Gap of a valence-bond solid of spins 2 and 1

An infinite chain repeats the sites A, B, C, of spins 2, 1, 2. H = Σhᵢ has P(3) on AB, P(3) on BC and P(2) + 2P(3) + 3P(4) on CA, where P(J) projects two neighbours on total spin J. Bound the bulk gap Δ.

All bounds are rounded outwards (lower ones down, upper ones up). The percentage width comes from the printed bounds, as does the percentage after “at least”, which is rounded down.

The ground state Ω has n = 1, 1, 3 spin-½ singlets on AB, BC, CA, which caps J at 2, 2, 1, and is unique by the AKLT argument. With x = Sᵢ·Sᵢ₊₁:
AB, BC: J = 1, 2, 3 has x = −3, −1, 2, so h = (x + 3)(x + 1)/15
CA: J = 0, 1, 2, 3, 4 has x = −6, −5, −3, 0, 4, so h = (x + 6)(x + 5)(3x² − 19x + 56)/840

Upper bounds. The single mode ΣuᵢSᵢᶻΩ is orthogonal to Ω. Sᵢᶻ raises a bond's total spin J by at most 1, so the bond costs K|uᵢ − uᵢ₊₁|², with K the product of the top J's probability, the mean squared matrix element and the first penalty. Correlations are ⟨SᵢᶻSⱼᶻ⟩ = (Sᵢ+1)(Sⱼ+1)/3 times −n/(n+2) for each bond between.
bond | J: probability | squared element | K | −n/(n+2)
AB | 1: 1/2, 2: 1/2 | 2 → 3: 14/45 | 7/45 | −1/3
BC | 1: 1/2, 2: 1/2 | 2 → 3: 14/45 | 7/45 | −1/3
CA | 0: 2/5, 1: 3/5 | 1 → 2: 7/6 | 7/10 | −3/5
For uᵢ = (−1)ⁱ a cell has energy 182/45 and squared norm 104/7, so Δ ≤ 49/180. Multiplying uᵢ by 1, 3, 1 on A, B, C changes these to 70/9 and 216/7, so Δ ≤ 245/972. Optimizing a plane wave that alters Ω's matrix-product tensors on 1, 2, 3, 4 sites (12, 42, 210, 678 parameters, 2 s) gives Δ ≤ 0.252, 0.2256, 0.2245, 0.22427 at a phase per cell of π. On 3 sites, waves with Sᶻ = 0, 1, 2 give 0.2245, 0.2245, 0.554.

On three sites the penalized spins of the two bonds overlap by 6j symbols. The lowest sectors of h₁ + h₂ with several states in which both bonds can be penalized:
sites | total spin | bond spins | overlaps | least nonzero level
ABC | 1 | 3 × 3 | [[1/15]] | 14/15
ABC | 2 | 3 × 3 | [[1/5]] | 4/5
ABC | 3 | 3 × 3 | [[2/5]] | 3/5
ABC | 4 | 3 × 3 | [[2/3]] | 1/3
BCA | 1 | 3 × 2 | [[1/√15]] | 15E² − 30E + 14 = 0, E = (15 − √15)/15
BCA | 2 | 3 × 2,3 | [[√10/5,1/5]] | 25E³ − 100E² + 113E − 28 = 0, E = 0.3429
BCA | 3 | 3 × 2,3,4 | [[2√210/35,√30/10,1/√70]] | 70E³ − 490E² + 1097E − 773 = 0, E = 1.443
BCA | 4 | 3 × 3,4 | [[√30/6,√6/6]] | 6E² − 36E + 53 = 0, E = (18 − √6)/6
CAB has the same least levels as BCA.
Over all sectors, listed or not, the nonzero levels are at least 1/3 on ABC; 0.3429 on BCA and CAB. As H² ≥ Σ(hᵢ + hᵢ₊₁)² − Σhᵢ², and h² is at most its largest weight times h, H² ≥ γH holds with γ, set by CA, equal to 0.3429 + 0.3429 − 3, which is not positive.

Lower bounds. Let εₘ be the least nonzero level of m consecutive terms with open ends. Terms more than 1 apart commute, so their products are ≥ 0, and ‖h‖ ≤ 3. Squaring the block and adding its translates, as Knabe did, then gives Δ ≥ (mεₘ − 3)/(m − 1), which no length below makes positive. More flexibly, a semidefinite program makes Σᵢⱼhᵢhⱼ/(m − |i − j|) − γΣhᵢ/m + Y⊗1 − 1⊗Y ≥ 0 on the block, where Y acts on the excited states of m − 1 terms, within each total spin. Over all translates Y cancels and only distant products are missing, so H² ≥ γH and Δ ≥ γ.
m | largest matrix | εₘ ≥ | its total spin and sites | unknowns in Y | γ | seconds
2 | 3 | 1/3 | 4, ABC | 5 | fails (≈ −0.33) | 0.03
3 | 12 | 0.2871 | 2, BCAB | 51 | 0.144 | 0.2
4 | 48 | 0.2698 | 3, ABCAB | 651 | 0.2198 | 0.5
5 | 135 | 0.2658 | 2, BCABCA | 8510 | 0.22328 | 104
6 | 564 | 0.2486 | 2, BCABCAB | – | not run | 2

What mattered at m = 4. Each version of that inequality is limited by a worst block state (uncertified), whose products at distance 0, 1, … add up to about the best γ, in units of its energy. With Y = 0 it has 16, 34, 34, 16% of its energy on successive terms (averaged over degenerate states), whereas Y forces equal shares, on average over where the block starts.
version | % of its energy in the leading parts of h | products by distance | γ
Y = 0 | CA(2): 37, AB(3): 31, BC(3): 31, CA(3): 1 | 1.0095, −1.0458, 0.1039, 0.0007 | 0.0683
no products beyond distance 1 | AB(3): 33.6, BC(3): 33.6, CA(2): 31.8, CA(3): 1.0, the rest: <0.1 | 1.011, −1.013 | none
full | CA(2): 37, AB(3): 31, BC(3): 31, CA(3): 1 | 1.007, −0.889, 0.099, 0.002 | 0.2198

So 0.22328 ≤ Δ ≤ 0.22427, a width of 0.44% of the upper bound. The bound from the best explicit u above is too high by at least 12%.